Pair creation of bosons on a graph of six sites and six bonds

The a are boson annihilation operators. Enclose the lowest eigenvalue E₀ of
  (a) H = 8a₁†a₁ + 7a₂†a₂ + 8a₃†a₃ + 10a₄†a₄ + 7a₅†a₅ + 8a₆†a₆ + (2a₁a₂ + 2a₁a₃ + 2a₂a₄ + 2a₃a₅ + 2a₄a₅ + 2a₄a₆ + h.c.)
  (b) H = 7a₁†a₁ + 7a₂†a₂ + 7a₃†a₃ + 7a₄†a₄ + 7a₅†a₅ + 7a₆†a₆ − (2a₁a₂ + 2a₁a₃ + 2a₂a₄ + 2a₃a₅ + 2a₄a₅ + 2a₄a₆ + h.c.)
  (c) H = 7a₁†a₁ + 6a₂†a₂ + 7a₃†a₃ + 5a₄†a₄ + 6a₅†a₅ + 5a₆†a₆ + (a₁a₂ + 2a₁a₃ + 2a₂a₄ + a₃a₅ + 2a₄a₅ + 2a₄a₆ + h.c.)

Bounds are rounded outwards (lower ones down, upper ones up). Percentages come from the rounded numbers as printed.

(a) Write |A|² for A†A, and share each pair term between the squares of its two sites:
  |7a₁ + a₂† + a₃†|² = 2 + 49a₁†a₁ + a₂†a₂ + a₃†a₃ + (7a₁a₂ + 7a₁a₃ + a₃†a₂ + h.c.)
  |a₁† + 6a₂ + a₄†|² = 2 + a₁†a₁ + 36a₂†a₂ + a₄†a₄ + (6a₁a₂ + a₄†a₁ + 6a₂a₄ + h.c.)
  |a₁† + 7a₃ + a₅†|² = 2 + a₁†a₁ + 49a₃†a₃ + a₅†a₅ + (7a₁a₃ + a₅†a₁ + 7a₃a₅ + h.c.)
  |a₂† + 9a₄ + a₅† + a₆†|² = 3 + a₂†a₂ + 81a₄†a₄ + a₅†a₅ + a₆†a₆ + (9a₂a₄ + a₅†a₂ + a₆†a₂ + 9a₄a₅ + 9a₄a₆ + a₆†a₅ + h.c.)
  |a₃† + a₄† + 6a₅|² = 2 + a₃†a₃ + a₄†a₄ + 36a₅†a₅ + (a₄†a₃ + 6a₃a₅ + 6a₄a₅ + h.c.)
  |a₄† + 7a₆|² = 1 + a₄†a₄ + 49a₆†a₆ + (7a₄a₆ + h.c.)
Subtracting these from H with weights 1/7, 1/6, 1/7, 1/9, 1/6, 1/7 leaves R, where
  126R = −216 + 87a₁†a₁ + 94a₂†a₂ + 87a₃†a₃ + 66a₄†a₄ + 94a₅†a₅ + 112a₆†a₆ − (21a₄†a₁ + 18a₅†a₁ + 18a₃†a₂ + 14a₅†a₂ + 14a₆†a₂ + 21a₄†a₃ + 14a₆†a₅ + h.c.).
Its quadratic part is diagonally dominant, hence nonnegative, so E₀ ≥ −12/7 ≥ −1.7143.

For an upper bound, take (9 − a₁†a₂† − a₁†a₃† − a₂†a₄† − a₃†a₅† − a₄†a₅† − a₄†a₆†)|0⟩. With amplitudes v₀ and vᵢⱼ, pair couplings g and frequencies ω, the energy is 2v₀Σ gᵢⱼvᵢⱼ + Σ (ωᵢ + ωⱼ)vᵢⱼ² over the squared norm. So ⟨H⟩ = [18·(−12) + 15 + 16 + 17 + 15 + 17 + 18]/87 = −118/87 ≤ −1.3563.

Hence −1.7143 ≤ E₀ ≤ −1.3563, a gap of 26% of the trial energy's depth below the vacuum (at 0). Numerically (uncertified) E₀ ≈ −1.5601, so the upper bound has 57% of the slack.

(b) Take
  |6a₁ − a₂† − a₃†|² = 2 + 36a₁†a₁ + a₂†a₂ + a₃†a₃ − (6a₁a₂ + 6a₁a₃ − a₃†a₂ + h.c.)
  |−a₁† + 6a₂ − a₄†|² = 2 + a₁†a₁ + 36a₂†a₂ + a₄†a₄ − (6a₁a₂ − a₄†a₁ + 6a₂a₄ + h.c.)
  |−a₁† + 6a₃ − a₅†|² = 2 + a₁†a₁ + 36a₃†a₃ + a₅†a₅ − (6a₁a₃ − a₅†a₁ + 6a₃a₅ + h.c.)
  |−a₂† + 6a₄ − a₅† − a₆†|² = 3 + a₂†a₂ + 36a₄†a₄ + a₅†a₅ + a₆†a₆ − (6a₂a₄ − a₅†a₂ − a₆†a₂ + 6a₄a₅ + 6a₄a₆ − a₆†a₅ + h.c.)
  |−a₃† − a₄† + 6a₅|² = 2 + a₃†a₃ + a₄†a₄ + 36a₅†a₅ + (a₄†a₃ − 6a₃a₅ − 6a₄a₅ + h.c.)
  |−a₄† + 6a₆|² = 1 + a₄†a₄ + 36a₆†a₆ − (6a₄a₆ + h.c.)
Subtracting these from H with weights 1/6, 1/6, 1/6, 1/6, 1/6, 1/6 leaves R, where
  6R = −12 + 4a₁†a₁ + 4a₂†a₂ + 4a₃†a₃ + 3a₄†a₄ + 4a₅†a₅ + 5a₆†a₆ − (a₄†a₁ + a₅†a₁ + a₃†a₂ + a₅†a₂ + a₆†a₂ + a₄†a₃ + a₆†a₅ + h.c.).
Its quadratic part is diagonally dominant, hence nonnegative, so E₀ ≥ −2.

For an upper bound, take (8 + a₁†a₂† + a₁†a₃† + a₂†a₄† + a₃†a₅† + a₄†a₅† + a₄†a₆†)|0⟩. So ⟨H⟩ = [16·(−12) + 14 + 14 + 14 + 14 + 14 + 14]/70 = −54/35 ≤ −1.5428.

Hence −2 ≤ E₀ ≤ −1.5428, a gap of 30% of the trial energy's depth below the vacuum (at 0). Numerically E₀ ≈ −1.8535, so the upper bound has 68% of the slack.

(c) Take
  |12a₁ + a₂† + 2a₃†|² = 5 + 144a₁†a₁ + a₂†a₂ + 4a₃†a₃ + (12a₁a₂ + 24a₁a₃ + 2a₃†a₂ + h.c.)
  |a₁† + 10a₂ + 2a₄†|² = 5 + a₁†a₁ + 100a₂†a₂ + 4a₄†a₄ + (10a₁a₂ + 2a₄†a₁ + 20a₂a₄ + h.c.)
  |2a₁† + 12a₃ + a₅†|² = 5 + 4a₁†a₁ + 144a₃†a₃ + a₅†a₅ + (24a₁a₃ + 2a₅†a₁ + 12a₃a₅ + h.c.)
  |a₂† + 4a₄ + a₅† + a₆†|² = 3 + a₂†a₂ + 16a₄†a₄ + a₅†a₅ + a₆†a₆ + (4a₂a₄ + a₅†a₂ + a₆†a₂ + 4a₄a₅ + 4a₄a₆ + a₆†a₅ + h.c.)
  |a₃† + 2a₄† + 10a₅|² = 5 + a₃†a₃ + 4a₄†a₄ + 100a₅†a₅ + (2a₄†a₃ + 10a₃a₅ + 20a₄a₅ + h.c.)
  |a₄† + 4a₆|² = 1 + a₄†a₄ + 16a₆†a₆ + (4a₄a₆ + h.c.)
Subtracting these from H with weights 1/24, 1/20, 1/24, 1/4, 1/20, 1/4 leaves R, where
  120R = −230 + 94a₁†a₁ + 85a₂†a₂ + 94a₃†a₃ + 42a₄†a₄ + 85a₅†a₅ + 90a₆†a₆ − (12a₄†a₁ + 10a₅†a₁ + 10a₃†a₂ + 30a₅†a₂ + 30a₆†a₂ + 12a₄†a₃ + 30a₆†a₅ + h.c.).
Its quadratic part is diagonally dominant, hence nonnegative, so E₀ ≥ −23/12 ≥ −1.9167.

For an upper bound, take (13 − a₁†a₂† − 2a₁†a₃† − 2a₂†a₄† − a₃†a₅† − 2a₄†a₅† − 2a₄†a₆†)|0⟩. So ⟨H⟩ = [26·(−18) + 13 + 14·4 + 11·4 + 13 + 11·4 + 10·4]/187 = −258/187 ≤ −1.3796.

Hence −1.9167 ≤ E₀ ≤ −1.3796, a gap of 39% of the trial energy's depth below the vacuum (at 0). Numerically E₀ ≈ −1.7510, so the upper bound has 69% of the slack.